The one-dimensional soft-Coulomb model of [He–H–H]⁺

Three electrons on a continuous line repel by w(r) = 1/√(r² + 1), in atomic units. Fixed nuclei of charges 2, 1 and 1 at x = −2.75, −0.25 and 2.75 attract each with v(x) = −2/√((x + 2.75)² + 1) − 1/√((x + 0.25)² + 1) − 1/√((x − 2.75)² + 1). E is the lowest doublet, and E′ the lowest quartet. Nuclear repulsion is not included.

Bounds, including those on v and orbital energies, are rounded outwards (lower ones down, upper ones up). Gaps come from the printed numbers.

Cutting the line at ±12 with Neumann conditions can only lower E, and v ≥ −0.368 outside. With one, two or three electrons out there, their repulsion dropped and the rest bounded as below, the energy is at least −3.588 − 0.368 = −3.956, −2.116 − 2 × 0.368 = −2.852 or −3 × 0.368 = −1.104. So a lower bound for |x| < 12 holds on the whole line, up to −3.956.

At the nuclei, v(−2.75) = −2 − 1/√7.25 − 1/√31.25 = −2.550, v(−0.25) = −2/√7.25 − 1 − 1/√10 = −2.059 and v(2.75) = −2/√31.25 − 1/√10 − 1 = −1.674. Inside the cuts, orbitals 1 to 4 have energies of at least −2.116, −1.678, −1.367, −1.078. Dropping w gives E ≥ −2 × 2.116 − 1.678 = −5.910.

A preliminary trial state gives E ≤ −4.53. Bazley's inequality w ≥ P[P(w + c)⁻¹P]⁻¹P − c holds for any projection P and shift c > 0. If P keeps the orbital products with energy under the cutoff −4.53 + 3c, all others stay at or above −4.53, and a finite matrix gives the bound. Projected singly, the pairs in the orbitals (1,1,2), even or odd under exchange, would trade means for harmonic means:
pair | number | ⟨w⟩ | 1/⟨1/(w + 0.1)⟩ − 0.1
(1,1) even | 1 | 0.711 | 0.639
(1,2) odd | 1.5 | 0.492 − 0.097 ≈ 0.395 | 0.353
(1,2) even | 0.5 | 0.492 + 0.097 ≈ 0.589 | 0.481
First order is about −5.910 + 0.711 + 1.5 × 0.395 + 0.5 × 0.589 ≈ −4.312. The cutoff −4.23 keeps 30 doublets and gives −4.553. The best trial state's main configurations in the first eight orbitals have these uncertified weights.
orbitals | energy | in that matrix's lowest state | in the best trial state
(1,1,2) | −2 × 2.116 − 1.678 = −5.910 | 0.5192 | 0.5039
(1,1,3) | −2 × 2.116 − 1.367 = −5.599 | 0.4070 | 0.4109
(1,1,4) | −2 × 2.116 − 1.078 = −5.310 | 0.0422 | 0.0446
(1,2,4) | −2.116 − 1.678 − 1.078 = −4.872 | 0.0084 | 0.0097
(2,2,3) | −2 × 1.678 − 1.367 = −4.723 | 0.0063 | 0.0088
(1,2,3) | −2.116 − 1.678 − 1.367 = −5.161 | 0.0075 | 0.0073
(1,3,4) | −2.116 − 1.367 − 1.078 = −4.561 | 0.0040 | 0.0051
all others | – | 0.0054 | 0.0097

Rayleigh–Ritz with walls at ±12 gives upper bounds, and gaps are relative to w's effect, 1.37.
c | cutoff | Neumann states | lower | upper | gap | time
0.1 | −4.23 | 30 | −4.553 | −4.533 | 1.5% | 90 ms
0.3 | −3.63 | 73 | −4.5445 | −4.5372 | 0.53% | 0.12 s
0.7 | −2.43 | 285 | −4.5410 | −4.5391 | 0.14% | 0.24 s
1.5 | −0.03 | 1388 | −4.53991 | −4.53963 | 0.020% | 2.7 s
So −4.53991 ≤ E ≤ −4.53963. Removing electrons in turn (the least spin is lowest, by Lieb–Mattis) leaves [He–H–H]²⁺ in [−3.58705, −3.58704], costing 0.95258 to 0.95287, then [He–H–H]³⁺ in [−2.11555, −2.11554], costing 1.47149 to 1.47151.

The same method encloses the other state.
state | bound without w (inside the cuts) | main orbitals and weight | lower | upper | minus E
lowest quartet | −5.161 | (1,2,3), 88% | −4.194524 | −4.194453 | [0.345106, 0.345457]

Moving the three nuclei gives:
spacings | nuclear repulsion | that plus E | E′ − E
1.5, 2 | 2w(1.5) + w(2) + 2w(3.5) = 2.1061 | [−3.0890, −3.0878] | [0.60977, 0.61145]
2, 2.5 | 2w(2) + w(2.5) + 2w(4.5) = 1.6997 | [−3.13749, −3.13658] | [0.45702, 0.45820]
2.5, 3 | 2w(2.5) + w(3) + 2w(5.5) = 1.416779995 | [−3.12314, −3.12285] | [0.345106, 0.345457]
3, 3.5 | 2w(3) + w(3.5) + 2w(6.5) = 1.2113 | [−3.0879, −3.0861] | [0.26447, 0.26663]
4, 4.5 | 2w(4) + w(4.5) + 2w(8.5) = 0.9357 | [−3.0120, −3.0101] | [0.16880, 0.17082]
So along this path the total has a local minimum between (1.5, 2) and (2.5, 3).